A particle in a polyiamond of 30 triangles

·· ·· ·· ·· ▲A ·· ·· ·· ·· ··
·· ·· ▼B ▲C ▼D ▲E ▼F ▲G ·· ··
▲H ▼I ▲J ▼K ▲L ▼M ▲N ▼O ▲P ▼Q
▼R ·· ▼S ▲T ▼U ▲V ▼W ▲X ▼Y ▲Z
·· ·· ·· ·· ▲a ▼b ▲c ▼d ·· ··

These equilateral triangles of side 1 are joined along their common edges. Bound the lowest eigenvalue λ₁ of the continuum −∇² with hard walls. Then enclose the next levels.

Bounds are rounded outwards (lower ones down, upper ones up), and the tabulated levels μ are rounded down. Gaps and ratios come from the printed bounds.

The area is 15√3/2, so Faber–Krahn gives λ₁ ≥ 1.398. Along the three lattice directions, chord lengths ℓ are at most (5, 4, 4) in N; (4, 4, 4) in V and W; (5, 4, 3) in K, L, M and O. Each chord costs at least π²/ℓ², |∇ψ|² is 2/3 of the three squared derivatives' sum, and no triangle, listed or not, has a smaller Σ1/ℓ² than the first, so λ₁ ≥ (2π²/3)(1/25 + 1/16 + 1/16) ≥ 1.085.

Crouzeix–Raviart functions are linear on each triangle and match only at edge midpoints. Their lowest level μ obeys μu = 16u − 4s, where s sums u over the other edges of an edge's two triangles. By Collatz–Wielandt, the largest s/u for any positive u on the 35 inner edges bounds μ from below:

edge | u | s | s/u ≤
AD | 26 | 42 + 49 = 91 | 3.500
BC | 26 | 42 + 50 = 92 | 3.539
CD | 42 | 26 + 26 + 50 + 49 = 151 | 3.596
CK | 50 | 26 + 42 + 45 + 68 = 181 | 3.620
DE | 49 | 26 + 42 + 39 + 69 = 176 | 3.592
EF | 39 | 49 + 69 + 22 = 140 | 3.590
EM | 69 | 49 + 39 + 80 + 82 = 250 | 3.624
FG | 22 | 39 + 38 = 77 | 3.500
GO | 38 | 22 + 68 + 47 = 137 | 3.606
HI | 7 | 2 + 21 = 23 | 3.286
HR | 2 | 7 | 3.500
IJ | 21 | 7 + 45 + 24 = 76 | 3.620
JK | 45 | 50 + 21 + 24 + 68 = 163 | 3.623
JS | 24 | 21 + 45 + 19 = 85 | 3.542
KL | 68 | 50 + 45 + 80 + 71 = 246 | 3.618
LM | 80 | 69 + 68 + 71 + 82 = 290 | 3.625
LU | 71 | 68 + 80 + 43 + 65 = 256 | 3.606
MN | 82 | 69 + 80 + 68 + 79 = 296 | 3.610
NO | 68 | 38 + 82 + 79 + 47 = 246 | 3.618
NW | 79 | 82 + 68 + 71 + 63 = 284 | 3.595
OP | 47 | 38 + 68 + 24 + 39 = 169 | 3.596
PQ | 24 | 47 + 39 = 86 | 3.584
PY | 39 | 47 + 24 + 44 + 23 = 138 | 3.539
ST | 19 | 24 + 43 = 67 | 3.527
TU | 43 | 71 + 19 + 65 = 155 | 3.605
UV | 65 | 71 + 43 + 71 + 50 = 235 | 3.616
VW | 71 | 79 + 65 + 50 + 63 = 257 | 3.620
Vb | 50 | 65 + 71 + 21 + 24 = 181 | 3.620
WX | 63 | 79 + 71 + 44 + 34 = 228 | 3.620
XY | 44 | 39 + 63 + 34 + 23 = 159 | 3.614
Xd | 34 | 63 + 44 + 16 = 123 | 3.618
YZ | 23 | 39 + 44 = 83 | 3.609
ab | 21 | 50 + 24 = 74 | 3.524
bc | 24 | 50 + 21 + 16 = 87 | 3.625
cd | 16 | 34 + 24 = 58 | 3.625

So μ ≥ 16 − 4×29/8 = 3/2, from LM, bc and cd. Liu's bound 1/λ₁ ≤ 1/μ + (0.1893h)² allows for what such functions miss on triangles of side h. With h = 1 it gives λ₁ ≥ 1.423. From above, take a continuous piecewise linear ψ with these values on the lattice with h = 1/2, where dots lie on the wall:

                     ·
                   ·   ·
         ·   ·   ·   3   ·   ·   ·
           ·   3   7   9   8   5   ·
     ·   ·   ·   8  13  15  13   8   ·   ·   ·
   ·   0   2   7  13  17  18  15   9   3   ·
 ·   0   ·   4  10  15  18  17  13   7   ·
   ·   ·   ·   4   8  12  15  13   8   3   ·
     ·       ·   ·   ·   8  10   7   ·   ·   ·
                   ·   2   5   4   ·
                 ·   ·   ·   ·   ·

With Σψ² = 4199 and Σψψ′ = 11081 over neighbouring pairs, λ₁ ≤ 32(12597 − 11081)/(12597 + 11081) ≤ 2.049. On finer meshes, the same two methods give:

h | edges | μ | lower | upper | gap/upper | time
1/2 | 160 | 1.7548 | 1.727 | 2.040 | 15% | 9 ms
1/4 | 680 | 1.827 | 1.819 | 1.931 | 5.8% | 20 ms
1/8 | 2800 | 1.855 | 1.853 | 1.895 | 2.2% | 40 ms
1/16 | 11360 | 1.8665 | 1.866 | 1.883 | 0.90% | 0.9 s (also bounding λ₂ to λ₉)

The finest mesh also proves λ₂ ≥ ρ = 3.95. For a normalized trial state u of energy Λ < ρ and a field σ with div σ = −Λu, let η² = ∫|σ − ∇u|². Lehmann–Goerisch gives 1/λ₁ ≤ 1/Λ + ρη²/(Λ²(ρ − Λ)).

degree | triangles | η² | lower | upper Λ | gap/upper | time
2 | 120 | 0.030 | 1.839 | 1.895 | 3.0% | 10 ms
4 | 120 | 0.0072 | 1.864 | 1.8785 | 0.77% | 20 ms
2 | 280, graded | 0.0042 | 1.8697 | 1.8777 | 0.43% | 20 ms
4 | 440, graded | 3.45×10⁻⁵ | 1.873948 | 1.874014 | 0.0035% | 60 ms

With λ₆ ≥ 9.86 and five trial states of degree 4, the matrix form of the same bound gives:

level | Liu, h = 1/16 | lower | upper | upper over λ₁'s
2 | 3.957 | 3.97363 | 3.97384 | 2.12
3 | 5.239 | 5.26180 | 5.26216 | 2.81
4 | 7.162 | 7.19848 | 7.19936 | 3.84
5 | 7.623 | 7.65153 | 7.65210 | 4.08